Casimir bounds for Fe₃V as a centred triangle

Site 1 is V³⁺ (s = 1); sites 2, 3, 4 are Fe³⁺ (s = 5/2). H = Σ J Sᵢ·Sⱼ over 6 bonds (model values, cm⁻¹):
J = 20 on 1–2, 1–3, 1–4
J = 4 on 2–3, 2–4, 3–4
Bound E₀, the lowest of its 648 energies, by splitting H into solvable pieces.

Bounds are rounded outwards (lower ones down, upper ones up). Gaps come from the printed bounds.

If H is a sum of pieces, E₀ is at least the sum of their lowest eigenvalues. S(A) sums the spins on the sites A, so S(A)² = Σ s(s+1) + 2Σ Sᵢ·Sⱼ. Two such spins of sizes a and b, coupled to c (written a ⊗ b → c), have S(A)·S(B) = [c(c+1) − a(a+1) − b(b+1)]/2. Images are under the 6 symmetries generated by (3 4) and (2 3).

Minimizing each bond, E₀ ≥ −3×20×1×(5/2 + 1) − 3×4×(5/2)×(5/2 + 1) = −315. That would need S₂·S(1,3,4) = −3.5 − 2×8.75 = −21, below its minimum −17.5.

A star is a site with some of its neighbours. A linear program shares the couplings among stars:
  18 S₁·S(2,3,4) ≥ −18×1×(15/2 + 1) = −153
  2 S₂·S(1,3,4) ≥ −2×(5/2)×(6 + 1) = −35; likewise S₃·S(1,2,4) and S₄·S(1,2,3)
Pairs in several pieces get their full J: 18 + 2 = 20 on 1–2; 2×2 = 4 on 2–3 (and pairs equivalent by symmetry). So E₀ ≥ −153 − 3×35 = −258. No weights do better: ⟨Sᵢ·Sⱼ⟩ = −17/6 on 1–2, 1–3, 1–4; −22/3 on 2–3, 2–4, 3–4 obeys all such inequalities at this energy. But it makes S(1,2,3,4)² = 28.25 + 2×(−3×17/6 − 3×22/3) = −32.75, below its minimum 0.75.

Adding triangles and tetrahedra:
  16 S₁·S(2,3,4) ≥ −16×1×(15/2 + 1) = −136
  2 S(1,2,3,4)² ≥ 2×(1/2)×(3/2) = 1.5
Pairs in several pieces get their full J: 16 + 4 = 20 on 1–2. Subtract the squares' s(s+1) terms, 2×2 + 6×8.75 = 56.5. So E₀ ≥ −136 + 1.5 − 56.5 = −191. Bicliques such as S(1,2)·S(3,4) gain nothing.

S(A)², S(B)² and S(A)·S(B) commute, so mixed pieces are solvable too, bonded or not:
  20 S₁·S(2,3,4) + 2 S(2,3,4)² is least at 1 ⊗ 9/2 → 7/2: 20×(−5.5) + 2×24.75 = −60.5
Subtract the squares' s(s+1) terms, 6×8.75 = 52.5. So E₀ ≥ −60.5 − 52.5 = −113.

Any state's mean energy bounds E₀ from above. A collinear state with 2, 3 down frustrates 1–4, 2–3 and gives −2×50 − 2×25 + 25 + 50 = −75. In a coupled state Sᵢ acts as gᵢS(A) (projection theorem), with g = 1 at first. Joining A to B adds the energy K times the product S(A)·S(B), where K = Σ J gᵢgⱼ over the bonds between them:
  Align S(2,3) to 5: g = 1/2, inner bonds 4×6.25 = 25.
  S(2,3) with S₄, 5 ⊗ 5/2 → 9/2: product (24.75 − 30 − 8.75)/2 = −7, K = 2×4×(1/2) = 4, energy −28; g scales by (30 − 7)/24.75 = 92/99 and 7/99.
  S₁ with S(2,3,4), 1 ⊗ 9/2 → 7/2: product (15.75 − 2 − 24.75)/2 = −5.5, K = 2×20×(46/99) + 20×(7/99) = 20, energy −110.
So E₀ ≤ 25 − 28 − 110 = −113, with S = 7/2.

method | certified E₀ | relative gap to −113.00
6 bonds | ≥ −315.00 | 179%
+ 16 stars | ≥ −258.00 | 128%
+ 5 triangles and tetrahedra | ≥ −191.00 | 69%
+ 3 bicliques | ≥ −191.00 | 69%
1 piece as above | ≥ −113.00 | 0
SDP, ⟨O†O⟩ ≥ 0 for O linear in the spins (2 moments, <0.1 s) | ≥ −152.51 | 35%
SDP, O quadratic (8 moments, <0.1 s) | ≥ −113.0001 | <0.001%
collinear | ≤ −75.00 | 34%
coupled | ≤ −113.00 | 0

The bounds meet: E₀ = −113 cm⁻¹ exactly, and the coupled state minimizes every piece of the last split at once.